12 + 5 unequal charges on the sphere S² with the Coulomb repulsion 1/r

17 classical particles lie on the unit sphere in ℝ³: 12 of kind A with charge q = 1 and 5 of kind B with charge q = 3. A pair at chord distance r has the energy qq′ times 1/r. Enclose the lowest total energy E₀.

Bounds are rounded outwards (lower ones down, upper ones up). Unless stated otherwise, gaps come from the printed bounds.

With t = x·y = 1 − r²/2, two unit charges have f(t) = 1/(2 − 2t)^(1/2). The zonal polynomials of S² are P₁ = t, P₂ = (3t² − 1)/2, P₃ = (5t³ − 3t)/2, P₄ = (35t⁴ − 30t² + 3)/8, … By the addition theorem, Σ_ij z_i z_j P_k(t_ij) ≥ 0 for any weights z.

First take z = q. Then any h = Σ c_k P_k ≤ f with c₁, c₂, … ≥ 0 gives E₀ ≥ [729c₀ − 57h(1)]/2, as Σq = 27 and Σq² = 57. That is the Delsarte–Yudin problem for M = 243/19 ≈ 12.789 equal particles. If their low multipoles vanished, a particle's partners would have Σ t^j = M⟨t^j⟩ − 1, with the uniform average ⟨t^j⟩, that is −1, 3.2632, −1, 1.5579, −1, 0.8271, … The best h of degree m touches f at the nodes t of their Gauss or Radau rule, with weights w, and proves 28.5 Σ w f. The table uses the unrounded t and w.
m | t (w) | f(t) | lower bound
1 | −0.085 (11.79) | 0.6789 | 228.1
2 | −1 (2.87), 0.210 (8.92) | 0.5000, 0.7954 | 243.0
3 | −0.634 (5.57), 0.406 (6.22) | 0.5532, 0.9177 | 250.51
4 | −1 (1.12), −0.425 (5.47), 0.471 (5.19) | 0.5000, 0.5924, 0.9723 | 252.32
5 | −0.912 (1.74), −0.361 (5.04), 0.481 (5) | 0.5114, 0.6062, 0.9817 | 252.52

A single h touches f at the same t for all pairs, whatever their charges. Instead give pairs of the kinds a and b their own h_ab = c_ab + Σ G_k[a, b] P_k ≤ f. If the matrices G_k are positive semidefinite, each multipole term T_k = ½ Σ_ij q_i q_j G_k[a_i, a_j] P_k(t_ij) is nonnegative, and E is a constant plus Σ_pairs qq′(f − h_ab) + Σ T_k. A certificate of degree 4, checked in interval arithmetic, is
h_AA = 0.85188 + 0.6078 P₁ + 0.3898 P₂ + 0.2252 P₃ + 0.0912 P₄
h_AB = 0.83669 + 0.5399 P₁ + 0.2995 P₂ + 0.1339 P₃ + 0.0376 P₄
h_BB = 0.81459 + 0.4796 P₁ + 0.2302 P₂ + 0.0808 P₃ + 0.0156 P₄
The G_k pass an exact positivity test, with determinants 8.9×10⁻⁶, 3.2×10⁻⁵, 0.00027, 9.0×10⁻⁶. The constant is qq′c_ab for each pair, less ½q² Σ_k G_k[a, a] for each particle:
E₀ ≥ 66 × 0.85188 + 180 × 0.83669 + 90 × 0.81459 − 6 × 1.314 − 22.5 × 0.8062 = 254.11788.

Semidefinite programs give the best certificates. The middle columns are the dual optimum's nearest shell with at least 0.05 partners, as t (partners), and are uncertified.
degree | A around A | A around B | B around B | lower bound | seconds
1 | 0.003 (11) | −0.077 (12) | −0.163 (4) | 228.3 | 0.05
2 | 0.333 (8.99) | 0.219 (8.4) | 0.087 (3.36) | 243.6 | 0.09
4 | 0.661 (4.58) | 0.474 (5.14) | 0.249 (2.33) | 254.14 | 0.2
5 | 0.72 (3.27) | 0.495 (5.46) | 0.225 (2.1) | 255.080 | 0.2
7 | 0.721 (2.39) | 0.534 (5.77) | 0.282 (0.92) | 255.511 | 0.2
12 | 0.716 (2.36) | 0.539 (5.78) | 0.296 (0.74) | 255.5412 | 0.4
20 | 0.716 (2.36) | 0.54 (5.78) | 0.296 (0.74) | 255.5416 | 0.7

The best of 800 numerical descents (point group D5h) has its nearest pairs in these ranges (up to four in a row).
pairs | t (partners) | energy of all such pairs
A around A | 0.74 to 0.69 (3.33), 0.19 (1.67), −0.1 (0.83), −0.41 (1.67) | 54.7558
A around B | 0.54 (4), 0 (2), −0.21 (4), −0.67 (2) | 138.9421
B around B | 0.31 (2), −0.81 (2) | 61.9372
So 255.5416 ≤ E₀ ≤ 255.6351. Relative to the correlation energy (the 80.36 saved over random positions), the gap is 3.9% with a single h of degree 5, and with matrices 34% at degree 1, 15% at 2, 1.9% at 4, 0.69% at 5, 0.15% at 7, 0.12% at 12 and 0.12% at 20.

From unrounded values, the last gap comes from T₂ (43%), f − h on AA pairs (21%), T₅ (15%), f − h on AB pairs (12%) and other terms, each no larger (9% in all). In the degree-20 certificate, the top eigenvectors of G₁, G₂, …, times the charges, weight a B 2.56, 2.13, 1.59, 0.97, 0.26, −0.55, −1.45 times as much as an A, against the charge ratio 3.